Two qubits with ZZ coupling, and one mode with transverse coupling

With Pauli matrices X, Y, Z and an untruncated oscillator a, in units of a's quantum,
H = 0.5(Z₁ + Z₂) − 0.25Z₁Z₂ + a†a + (X₁ − X₂)(a + a†).
Bound the ground energy E from below, by sums of squares and by constraints on the ground state's moments.

Bounds are rounded outwards (lower ones down, upper ones up). Gaps and percentages come from the printed numbers, unless stated otherwise.

H is real and commutes with Z₁Z₂(−1)^(a†a) and the relabelling (2 → 1, 1 → 2, a → −a). A Ritz state with up to 20 quanta gives E ≤ −4.07609, which is S ≈ 2.83 below the uncoupled level at −1.250. Dropping the square A†A with A = X₁ − X₂ + a leaves −2 + 0.5(Z₁ + Z₂) + 2X₁X₂ − 0.25Z₁Z₂, so E ≥ −4.4861, a gap of 0.14 S.

Any other squares A†A may be dropped too, if what remains acts on the qubits alone. Letting A combine a, a† and qubit operators of the same symmetry gives −4.1588, closing 80% of that gap. Further terms in A, the best pair first, with the runners-up in brackets:
Z₁Z₂a and Z₁Z₂a†: −4.1076, 92% closed (in their place, the pair with Y₁Y₂a would reach about −4.1086 and that with X₁X₂a −4.1295).
X₁X₂a and X₁X₂a†: −4.0946, 95% closed (in their place, the pair with Y₁Y₂a would reach about −4.0946 and that with (Z₁a + Z₂a) −4.1014).

Pruned and rounded, such a certificate is H = R + Σ Qᵢⱼvᵢ†vⱼ, with Q positive semidefinite and given by its lower triangle:
v = (X₁ − X₂, X₁Z₂ − Z₁X₂, i(Y₁Z₂ − Z₁Y₂), a, a†, X₁X₂a, X₁X₂a†, Z₁Z₂a, Z₁Z₂a†),
Q = [0.979; 0.155, 0.026; 0.029, 0, 0.03; 0.485, 0.079, 0, 0.251; −0.485, −0.079, 0, −0.248, 0.249; −0.487, −0.077, −0.013, −0.242, 0.242, 0.243; −0.487, −0.077, −0.013, −0.242, 0.242, 0.242, 0.243; 0.001, −0.002, 0.013, −0.006, 0.006, 0, 0, 0.007; 0.001, −0.002, 0.013, −0.006, 0.006, 0, 0, 0.006, 0.007].
Expanding reproduces H's terms with oscillators, here up to adjoints and relabelling:
X₁a: 0.485 − 0.485 + 0.487 + 0.487 + 0.013 + 0.013 = 1
a†a: 0.251 + 0.249 + 0.243 + 0.243 + 0.007 + 0.007 = 1
iY₁a: 0.077 − 0.077 + 0.002 − 0.002 = 0
X₁Z₂a: 0.079 − 0.079 = 0
iY₁Z₂a: −0.001 + 0.001 − 0.013 + 0.013 = 0
a²: −0.248 + 0.242 + 0.006 = 0
X₁X₂a²: −0.242 + 0.242 = 0
X₁X₂a†a: −2·0.242 + 2·0.242 = 0
Z₁Z₂a²: −0.006 + 0.006 = 0
Z₁Z₂a†a: −2·0.006 + 2·0.006 = 0
What remains is R = −2.569 + 0.19(Z₁ + Z₂) + 1.534X₁X₂ + 0.168Y₁Y₂ − 0.146Z₁Z₂, whose lowest eigenvalue gives E ≥ −4.133. This short version closes 86% of the first gap.

Allowing every A that is linear in the oscillator is the same as minimizing ⟨H⟩ over moments of degree 2 with all ⟨A†A⟩ ≥ 0, and gives −4.0946. An eigenstate also has ⟨[H, O]⟩ = 0, which that optimum violates. Of the most violated cases, these four gain most, with shares from unrounded bounds:
[H, X₁Z₂a] = −Z₂ + iX₁Y₂ − 0.5iY₁a − X₁Z₂a + iY₁Z₂a + 2i(X₁Y₂a² + X₁Y₂a†a) has the mean −0.25. Imposed alone, it closes 50% of what is left.
[H, X₁a] = −1 + X₁X₂ − X₁a + iY₁a − 0.5iY₁Z₂a has the mean 0.046. Imposed alone, it closes 12% of what is left.
[H, X₁X₂a²] = 2(X₁a − X₂a) − 2X₁X₂a² + i(X₁Y₂a² + Y₁X₂a²) has the mean −0.16. Imposed alone, it closes 7.0% of what is left.
[H, iY₁a] = −Z₁ + iY₁X₂ + X₁a − iY₁a − 0.5X₁Z₂a − 2(Z₁a² + Z₁a†a) has the mean 0.25. Imposed alone, it closes 5.2% of what is left.
A ground state has ⟨O†[H, O]⟩ ≥ 0 as well, since O cannot lower its energy. One case limits the fourth moment:
O = a²: ⟨2(X₁a†²a − X₂a†²a) + 2a†²a²⟩ ≤ 0.

In the table O runs over the products whose commutator fits the degree, and ⟨Oᵢ†[H, Oⱼ]⟩ is a positive matrix.
constraints | moments | lower bound | gap/S | time
degree 2: squares | 19 | −4.0946 | 0.0065 | 20 ms
and [H, O] | 19 | −4.0778 | 6.0e-4 | 20 ms
and O†[H, O] | 19 | −4.07707 | 3.5e-4 | 40 ms
degree 4: squares alone | 44 | −4.0946 | 0.0065 | 40 ms
and O†[H, O] for O = a² | 44 | −4.0800 | 0.0014 | 30 ms
and [H, O] | 44 | −4.07682 | 2.6e-4 | 40 ms
and O†[H, O] | 44 | −4.07672* | 2.2e-4 | 0.1 s
*Proved, but the solver was too inaccurate to tell whether these constraints give more.
Squares of degree 4 alone gain nothing, as their quartic terms cannot cancel. The solver's residuals are bounded with the ground state's ‖aᵏψ‖ ≤ 2ᵏ, which follows from taking those powers for O. Maximizing ⟨H⟩ under the last row's constraints gives E ≤ −4.07570 with no trial state.

With ⟨H⟩ held below the Ritz bound, the sixth row encloses these moments of the equal mixture of ground states:
moment | first row's optimum (uncertified) | proved
⟨Z₁⟩ | −0.150 | [−0.149, −0.143]
⟨Z₁Z₂⟩ | 0.112 | [0.054, 0.062]
⟨X₁a⟩ | −1.946 | [−1.96, −1.94]
⟨a²⟩ | 3.892 | [3.88, 3.92]
⟨a†a⟩ | 3.868 | [3.86, 3.91]